Anticommutation bounds for the Γ model on a 13-site fragment of the honeycomb lattice

With Pauli matrices X, Y, Z on 13 sites, H is the sum of
−YᵢZⱼ − ZᵢYⱼ on i–j = 2–5, 4–7, 6–9, 8–11, 12–13
−XᵢZⱼ − ZᵢXⱼ on i–j = 1–2, 3–6, 4–5, 7–10, 11–12
−XᵢYⱼ − YᵢXⱼ on i–j = 5–8, 6–7, 10–11
Bound its lowest eigenvalue E₀.

Bounds, including those on the stars' eigenvalues, are rounded outwards (lower ones down, upper ones up). Percentages come from the printed bounds.

The 26 terms alone give E₀ ≥ −26×1 = −26. If strings P anticommute in pairs, (Σ cP)² = Σ c². Split H into such groups, and add up their minima:
  −Y₂Z₅ − Z₄X₅ − Y₅X₈ ≥ −√3
  −Z₂Y₅ − X₄Z₅ − X₅Y₈ ≥ −√3
  −Y₄Z₇ − X₇Z₁₀ ≥ −√2
  −Z₄Y₇ − Z₇X₁₀ − Y₆X₇ ≥ −√3
  −Y₆Z₉ − X₃Z₆ − X₆Y₇ ≥ −√3
  −Z₆Y₉ − Z₃X₆ ≥ −√2
  −Y₈Z₁₁ − X₁₁Z₁₂ − X₁₀Y₁₁ ≥ −√3
  −Z₈Y₁₁ − Z₁₁X₁₂ − Y₁₀X₁₁ ≥ −√3
  the 4 terms left, one by one, ≥ −4
So E₀ ≥ −6×√3 − 2×√2 − 4×1 ≥ −17.221.

Halving some terms between two groups does better:
  −0.5Y₂Z₅ − X₁Z₂ ≥ −√1.25
  −0.5Y₂Z₅ − Z₄X₅ − Y₅X₈ ≥ −1.5
  −0.5Z₂Y₅ − Z₁X₂ ≥ −√1.25
  −0.5Z₂Y₅ − X₄Z₅ − X₅Y₈ ≥ −1.5
  −Y₄Z₇ − X₇Z₁₀ − 0.5X₆Y₇ ≥ −1.5
  −Z₄Y₇ − Z₇X₁₀ − 0.5Y₆X₇ ≥ −1.5
  −Y₆Z₉ − X₃Z₆ − 0.5X₆Y₇ ≥ −1.5
  −Z₆Y₉ − Z₃X₆ − 0.5Y₆X₇ ≥ −1.5
  −Y₈Z₁₁ − 0.5X₁₁Z₁₂ − X₁₀Y₁₁ ≥ −1.5
  −Z₈Y₁₁ − 0.5Z₁₁X₁₂ − Y₁₀X₁₁ ≥ −1.5
  −Y₁₂Z₁₃ − 0.5X₁₁Z₁₂ ≥ −√1.25
  −Z₁₂Y₁₃ − 0.5Z₁₁X₁₂ ≥ −√1.25
So E₀ ≥ −4×√1.25 − 8×1.5 ≥ −16.473.

Or split H into stars, each with half of each of one site's bonds. Their lowest eigenvalues are at least −1 for {1,3,9,13}, −1.367 for {2,4,8,10,12} and −1.708 for {5,6,7,11}, so E₀ ≥ −17.667.

From above, take a stabilizer state with Z₆Y₉ = Y₈Z₁₁ = Z₈Y₁₁ = Y₁₂Z₁₃ = Z₁₂Y₁₃ = X₁Z₂ = Z₁X₂ = X₃Z₆ = X₄Z₅ = Z₄X₅ = X₇Z₁₀ = Z₇X₁₀ = +1. The other 14 terms average 0, as each anticommutes with one of these (Y₂Z₅ with X₁Z₂, Z₂Y₅ with Z₁X₂, Y₄Z₇ with X₄Z₅, Z₄Y₇ with X₄Z₅, Y₆Z₉ with X₃Z₆, Z₃X₆ with Z₆Y₉, X₁₁Z₁₂ with Y₈Z₁₁, Z₁₁X₁₂ with Z₈Y₁₁, …). So E₀ ≤ −12×1 = −12.

A Lanczos vector on 8192 states certifies E₀ ≤ −15.06961. Relative to that upper bound, the groups are 9.3% off, the stars 17% and the stabilizer state 20%. A moment bound minimizes ⟨H⟩ requiring only ⟨O†O⟩ ≥ 0, for O in the span of 1 and:
  the 39 single Paulis (702 moments after symmetry, 0.1 s): no gain over −26
  the 26 terms, knowing only which anticommute (Lovász): E₀ ≥ −16.453, 9.2% off
  the terms, with their true products (300 moments): E₀ ≥ −16.453, 9.2% off

Uncertified means of each type of term:
term | Lovász | last relaxation | a ground state
YZ | 0.659 | 0.659 | 0.571
ZY | 0.659 | 0.659 | 0.636
XZ | 0.659 | 0.659 | 0.609
ZX | 0.659 | 0.659 | 0.600
XY | 0.546 | 0.546 | 0.530
YX | 0.546 | 0.546 | 0.466